Delsarte–Yudin bounds for 21 axes on ℝP² with the Yukawa repulsion exp(−8r)/r

N = 21 undirected axes in ℝ³ act as classical particles. Two at an angle θ have the distance r = sin θ. The energy E sums exp(−8r)/r over all 210 pairs, and E₀ is its minimum.

Bounds are rounded outwards (lower ones down, upper ones up). Gaps come from the printed bounds.

Write exp(−8r)/r as f(t), with t = cos²θ. The zonal polynomials of ℝP² are P₁ = (3t − 1)/2, P₂ = (35t² − 30t + 3)/8, P₃ = (231t³ − 315t² + 105t − 5)/16, P₄ = (6435t⁴ − 12012t³ + 6930t² − 1260t + 35)/128, P₅ = (46189t⁵ − 109395t⁴ + 90090t³ − 30030t² + 3465t − 63)/256, … By the addition theorem, each structure factor S_k = 1 + (2/21) Σ_pairs P_k(t) is a sum of squares. For h = Σ c_k P_k,
E = 220.5 c₀ − 10.5 h(1) + Σ_pairs (f − h) + 10.5 Σ_(k≥1) c_k S_k,
so E₀ ≥ 220.5 c₀ − 10.5 h(1) if h ≤ f and c₁, c₂, … ≥ 0.

Where should h touch f? The uniform moments are ⟨t^j⟩ = 1/3, 1/5, 1/7, 1/9, 1/11, … If S₁ to S_m vanished, a particle's 20 partners would have Σ t^j = 21⟨t^j⟩ − 1 = 6, 16/5, 2, 4/3, 10/11, … up to j = m. Rule m, the Gauss or Radau quadrature for these sums, puts w partners at each root t of a polynomial. As f's derivatives are nonnegative, its Hermite interpolant there is an h ≤ f. Each has c_k ≥ 0, and proves E₀ ≥ 10.5 Σ w f. The last column is the rule's own 1 + Σ w P_(m+1)(t), which no real configuration can make negative. All entries are calculated from the unrounded t and w.
m | polynomial | t (w) | f(t) | lower bound | S_(m+1)
1 | 10t − 3 | 3/10 (20) | 0.001481 | 0.31 | −6.1
2 | t(15t − 8) | 0 (8.75), 8/15 (11.25) | 0.0003355, 0.006195 | 0.762 | −4.2
3 | 175t² − 130t + 11 | 0.097 (12.61), 0.645 (7.39) | 0.0005265, 0.01434 | 1.182 | −2.5
4 | t(33t² − 30t + 5) | 0 (5.12), 0.220 (9.07), 0.689 (5.81) | 0.0003355, 0.0009662, 0.02075 | 1.3768 | 0
The rule for m = 5 is the same. Rule 4 has S₆ = 6.0, S₇ = −1.4, S₈ = 0.26, S₉ = 0.62, S₁₀ = 0.93.

For an explicit h of degree 4, round the nodes to 0, 0.2, 0.2, 0.7, 0.7 (doubled where h is tangent). Calculated unrounded and shown to 6 decimals, f's divided differences are
order 0: 0.000335, 0.000873, 0.000873, 0.022827, 0.022827
order 1: 0.002687, 0.004449, 0.043909, 0.204753
order 2: 0.00881, 0.078921, 0.321688
order 3: 0.100158, 0.485534
order 4: 0.550536
h = 0.000335 + 0.002687t + 0.00881t(t − 0.2) + 0.100158t(t − 0.2)² + 0.550536t(t − 0.2)²(t − 0.7)
= 0.000335 − 0.010484t + 0.144919t² − 0.505431t³ + 0.550536t⁴
= 0.014791 + 0.057578 P₁ + 0.060383 P₂ + 0.036172 P₃ + 0.010951 P₄.
Here f − h = t(t − 0.2)²(t − 0.7)² f⁽⁵⁾(ξ)/120 ≥ 0, h(1) = 0.179875 and E₀ ≥ 1.372.

Rule 4 violates S₇ ≥ 0. Linear programs go further, with h ≤ f proved in interval arithmetic.
degree | k > 4 held at S_k ≈ 0 | nearest shells t (w) with w ≥ 0.01, uncertified | lower bound | next S_k ≤ −0.002 (k ≤ 18) | seconds
7 | 7 | 0.01 (5.74), 0.233 (8.53), 0.691 (5.73) | 1.3845 | S₈ = −1.2 | 0.04
8 | 7, 8 | 0.115 (3.36), 0.263 (6.52), 0.694 (5.63) | 1.3921 | S₉ = −0.48 | 0.03
9 | 7, 8, 9 | 0.17 (5.06), 0.292 (4.23), 0.694 (5.58) | 1.3945 | S₁₄ = −0.31 | 0.04
14 | 7, 8, 9, 14 | 0.172 (5.12), 0.293 (4.13), 0.694 (5.58) | 1.3945 | S₁₈ = −0.20 | 0.04
18 | 7, 8, 9, 15, 18 | 0.212 (0.36), 0.295 (4.01), 0.694 (5.58) | 1.3946 | – | 0.09

The best of 1000 numerical descents has, numerically, the point group Ih, 2 kinds of site (15 + 6) and the Delaunay coordinations 5 (×6), 6 (×15). Its pairs lie at t = 0 (×45), 0.095 (×30), 1/5 (×15), 1/4 (×30), 0.276 (×30), 0.655 (×30), 0.724 (×30), where f = 0.0003355, 0.0005218, 0.0008728, 0.001131, 0.001303, 0.01544, 0.02836 (at the unrounded t). Its verified energy gives 1.3946 ≤ E₀ ≤ 1.4308. Relative to the upper bound, the gap is 78% at degree 1, 47% at 2, 17% at 3, 3.8% at 4, 3.2% at 7, 2.7% at 8, 2.5% at 9, 2.5% at 14 and 2.5% at 18.

Of the remaining gap of 0.0362, Σ (f − h) supplies 61.5% (all shares are uncertified, and from unrounded values). Here the trial's pairs are assigned to the relaxed optimum's nearest shell in t:
r | partners, relaxed | partners, trial | share of gap
0.553 | 5.58 | 5.71 | 60.2%
0.840 | 4.01 | 2.86 | under 0.1%
0.887 | 0.36 | 4.29 | under 0.1%
0.910 | 4.86 | 2.86 | 1.3%
0.994 | 2.59 | 0 | 0%
1.000 | 2.60 | 4.29 | under 0.1%
The S_k supply 38.5%, with 0.3% from those that the next table leaves out. Forbidding P_k at degree 18 adds the last column to the relative gap. A 0 means zero within the solvers' tolerance.
k | c_k | relaxed S_k | trial S_k | share of gap | loss
1 | 0.0542 | 0 | 0 | 0% | 91%
2 | 0.0546 | 0 | 0 | 0% | 69%
3 | 0.0318 | 0 | 0.036 | 33.4% | 37%
4 | 0.00983 | 0 | 0 | 0% | 13%
5 | 0 | 0.39 | 0.47 | 0% | 0
6 | 0 | 4.7 | 4.5 | 0% | 0
7 | 0.00197 | 0 | 0 | 0% | 0.54%
8 | 0.00189 | 0 | 0.069 | 3.8% | 0.34%
18 | 1.61×10⁻⁵ | 0 | 2.1 | 1.0% | 0.0016%

No slack term can exceed the gap, so a ground state has every r ≥ 0.39 (by interval bounds on the last f − h; the trial's least is 0.526) and S₁ ≤ 0.0362/(10.5c₁) ≤ 0.064.